A renormalized lower bound for the XXZ chain with three-spin hopping

Each site n ∈ ℤ has a spin ½, with Pauli matrices Xₙ, Yₙ, Zₙ, and

H = Σₙ [XₙXₙ₊₁ + YₙYₙ₊₁ + 0.25 (XₙZₙ₊₁Xₙ₊₂ + YₙZₙ₊₁Yₙ₊₂) + 0.5 ZₙZₙ₊₁].

Bound the ground-state energy per site, e, by consistent marginals that a matrix-product tensor compresses.

Bounds are rounded outwards (lower ones down, upper ones up). Gaps come from the printed numbers.

Turning every second spin by π about z makes the summand −XₙXₙ₊₁ − YₙYₙ₊₁ + 0.25 (XₙZₙ₊₁Xₙ₊₂ + YₙZₙ₊₁Yₙ₊₂) + 0.5 ZₙZₙ₊₁, and all below is in that frame. Take the matrix-product state with A(↑) = [[−5, −3], [3, 0]] and A(↓) = [[6, −3], [3, 1]]. On the entries 11, 12, 22 of a symmetric M, its transfer map M → ΣAMAᵀ is [[61, −6, 18], [3, −12, −3], [18, 6, 1]], with leading eigenvalue 65.87. Contracting with the left and right fixed points [[0.781, −0.022], [−0.022, 0.219]] and [[0.781, 0.022], [0.022, 0.219]] (shown rounded) gives ⟨XₙXₙ₊₁⟩ = 0.7199, ⟨YₙYₙ₊₁⟩ = 0.4941, ⟨XₙZₙ₊₁Xₙ₊₂⟩ = −0.1466, ⟨YₙZₙ₊₁Yₙ₊₂⟩ = −0.0450 and ⟨ZₙZₙ₊₁⟩ = −0.4292, so e ≤ −1.4765. Bond dimension χ = 48 gives e ≤ −1.5211. The best product state found has −1.0103, which puts the correlation energy at about 0.5108. Gaps to −1.5211, in brackets below, are fractions of that.

Minimizing the energy over density matrices of a window whose left and right marginals agree gives e ≥ −1.835 on 3 sites (61%), −1.687 on 4 (32%), −1.624 on 5 (20%), −1.587 on 6 (13%), −1.577 on 7 (11%) and −1.559 on 8 (7.4%), the last in 24 s.

Beyond six sites, keep only ω = (1⊗W⊗1)ρ(1⊗W⊗1)ᵀ, of side 4χ², where W sends the inner spins to the product of their matrices: ↑↑ → [[16, 15], [−15, −9]], ↑↓ → [[−39, 12], [18, −9]], ↓↑ → [[−39, −18], [−12, −9]], ↓↓ → [[27, −21], [21, −8]], and so on. If R and L multiply in one more spin's matrix on the right and on the left, the next length's ω′ ⪰ 0 has tr_right ω′ = (1⊗R)ω(1⊗R)ᵀ and tr_left ω′ = (L⊗1)ω(L⊗1)ᵀ. The state is also averaged over the rotation by π about z, which the six-site ρ must respect. The true state meets all these conditions whatever the tensor, so each entry below is a lower bound on e. A column ends when it stalls, closes the gap or reaches a preset length.

sites | side of ρ | the tensor above | a χ = 3 tensor with energy −1.504 | a χ = 4 tensor with energy −1.5153
8 | 256 | −1.561 (7.8%), 0.1 s | −1.559 (7.4%), 0.6 s | −1.559 (7.4%), 3 s
12 | 4096 | −1.552 (6.0%), 0.2 s | −1.540 (3.7%), 1 s | −1.539 (3.5%), 13 s
16 | 65536 | −1.551 (5.9%), 0.3 s | −1.535 (2.7%), 2 s | −1.532 (2.1%), 23 s
24 | 2²⁴ | −1.551 (5.9%), 0.6 s | −1.532 (2.1%), 4 s | −1.5276 (1.3%), 39 s
32 | 2³² | not run | −1.532 (2.1%), 6 s | not run

Compression leaves a gap of 0.0065 at best in this table, 5.8 times smaller than the 0.0379 of eight full sites. A random χ = 2 tensor gives −1.562 (8.0%) on 12 sites. Altogether −1.5276 ≤ e ≤ −1.5211. The lower bound comes from the table's entry for 24 sites and χ = 4, and the upper from the state with χ = 48, by separate certificates that are not printed.

uncertified mean, in the turned frame | optimum on 24 sites, χ = 4 | a trial state of large χ
XₙXₙ₊₁ | 0.6239 | 0.6213
YₙYₙ₊₁ | 0.6226 | 0.6204
XₙZₙ₊₁Xₙ₊₂ | −0.0843 | −0.0836
YₙZₙ₊₁Yₙ₊₂ | −0.0832 | −0.0832
ZₙZₙ₊₁ | −0.4784 | −0.4754